A moment hierarchy for spins 3/2 on a centred cuboctahedron

All 13 sites have spin s = 3/2. H = Σ J Sᵢ·Sⱼ over 36 bonds:
J = 1 on the path 1–2–…–13, 1–3, 1–6, 1–7, 1–13, 2–8, 2–9, 2–13, 3–5, 3–13, 4–9, 4–10, 4–13, 5–11, 5–13, 6–11, 6–13, 7–12, 7–13, 8–12, 8–13, 9–13, 10–12, 10–13, 11–13
It has 6.7×10⁷ states and 48 site symmetries. Enclose its ground-state energy E₀.

Bounds are rounded outwards (lower ones down, upper ones up). Gaps and percentages come from the printed bounds.

Luttinger–Tisza. The matrix J has det(x − J) = x³(x + 2)⁶(x − 2)³(x − 6). Its lowest eigenvalue is −2 (6-fold), so J + μ ⪰ 0 for μ = 2. Then H + ½Σ μSᵢ² is a sum of squares, and E₀ ≥ −½Σ μ s(s+1) = −½(13×2×3.75) ≥ −48.750. With s² instead, unentangled states have ⟨H⟩ ≥ −29.250.

Or split H into solvable pieces and their symmetry images, and add up the minima. S(A) sums the spins on the sites A:
  0.25 S(1,2,3,13)² ≥ 0 [8 images]
  0.25 S(1,2,3)² ≥ 0.25×(1/2)×(3/2) = 0.1875 [8 images]
Pairs in several pieces get their full J: 2×0.5 = 1 on 1–2, 1–13 (and pairs equivalent by symmetry). Subtract the squares' s(s+1) terms, 14×3.75 = 52.5. So E₀ ≥ 8×0.1875 − 52.5 = −51.

From above, couple spins of sizes a and b to c (a ⊗ b → c), step by step. In a coupled state Sᵢ acts as gᵢS(A) (projection theorem), with g = 1 at first. Joining A to B adds the energy K times the product S(A)·S(B), where K = Σ J gᵢgⱼ over the bonds between them:
  Align S(1,5,8,10) to 6: g = 1/4.
  Align S(2,4) to 3: g = 1/2.
  Align S(3,9) to 3: g = 1/2.
  Align S(6,12) to 3: g = 1/2.
  Align S(7,11) to 3: g = 1/2.
  S(6,12) with S(7,11), 3 ⊗ 3 → 2: product (6 − 12 − 12)/2 = −9, K = 4×1×(1/2)×(1/2) = 1, energy −9; g scales by 1/2 and 1/2.
  S(2,4) with S(3,9), 3 ⊗ 3 → 2: product (6 − 12 − 12)/2 = −9, K = 4×1×(1/2)×(1/2) = 1, energy −9; g scales by 1/2 and 1/2.
  S(2,3,4,9) with S(6,7,11,12), 2 ⊗ 2 → 4: product (20 − 6 − 6)/2 = 4, K = 0, energy 0; g scales by 1/2 and 1/2.
  S(1,5,8,10) with S(2,3,4,6,7,9,11,12), 6 ⊗ 4 → 2: product (6 − 42 − 20)/2 = −28, K = 16×1×(1/8)×(1/4) = 0.5, energy −14; g scales by (42 − 28)/6 = 7/3 and −4/3.
  S(1…12) with S₁₃, 2 ⊗ 3/2 → 1/2: product (0.75 − 6 − 3.75)/2 = −4.5, K = 4×1×(7/12) + 8×1×(−1/6) = 1, energy −4.5.
So E₀ ≤ −2×9 − 14 − 4.5 = −36.5, with S = 1/2.

Matrix-product states of spin 1/2 keeping 10, 30, 100 and 300 multiplets (18 s) certify E₀ ≤ −37.439, −38.164, −38.326 and −38.409. From below, minimize ⟨H⟩ over moments that obey ⟨O†O⟩ ≥ 0 for O in a growing span of operators, and two commutator conditions that any ground state meets. Quadratics are Sᵢ·Sⱼ, Sᵢ×Sⱼ and the symmetric traceless tensors SᵢᵃSⱼᵇ (also with i = j). Gaps are relative to the best trial energy, −38.409:
  the identity and the 13 spins, which is Luttinger–Tisza with the best μ (5 moments, <0.1 s): E₀ ≥ −48.750, gap 27%
  + quadratics on the 36 bonds (62 moments, 0.1 s): E₀ ≥ −41.582, gap 8.3%
  + quadratics on all 78 pairs (101 moments, 0.2 s): E₀ ≥ −40.879, gap 6.4%
  + ⟨[H, Sᵢ·Sⱼ×Sₖ]⟩ = 0 (101 moments, 0.1 s): E₀ ≥ −40.861, gap 6.4%
  + ⟨[O†, [H, O]]⟩ ≥ 0 (101 moments, 0.5 s): E₀ ≥ −40.437, gap 5.3%
  + Sᵢ(Sⱼ·Sₖ) and Sᵢ·Sⱼ×Sₖ on connected sites (1133 moments, 5 s): E₀ ≥ −39.484, gap 2.8%
So −3.0373 ≤ E₀/13 ≤ −2.9545. Entanglement gains at least −29.25 + 38.409 = 9.159, and the enclosure's width, 1.075, is 12% of that.

The quadratics gain 7.871 in reaching −40.879. That bound falls to −42.664 (23% of the gain lost) without Sᵢ·Sⱼ, falls to −47.983 (90% of the gain lost) without Sᵢ×Sⱼ and falls to −40.894 (under 1% of the gain lost) without the tensors.

Uncertified mean ⟨Sᵢ·Sⱼ⟩ in the last relaxation (trial state in brackets):
  distance 1: −1.42 (−1.41) on 24 pairs like 1–2, −0.46 (−0.38) on 12 pairs like 1–13
  distance 2: 0.29 (−0.10) on 24 pairs like 1–4, 0.97 (1.24) on 12 pairs like 1–5, −0.38 (0.31) on 6 pairs like 1–10
The pieces' gap of 33% arises as the trial state's unrounded correlations give 0.25 S(1,2,3,13)² ≈ 1.1 against 0 and 0.25 S(1,2,3)² ≈ 0.69 against 0.1875.

With ⟨H⟩ at most the trial energy, quadratics and commutators certify that in any ground state ⟨Sᵢ·Sⱼ⟩, averaged over the 12 pairs like 1–13, is in [−0.79, −0.11], out of [−3.75, 2.25]. Likewise S(S+1) ≤ 18.2, so the total spin is at most 7/2.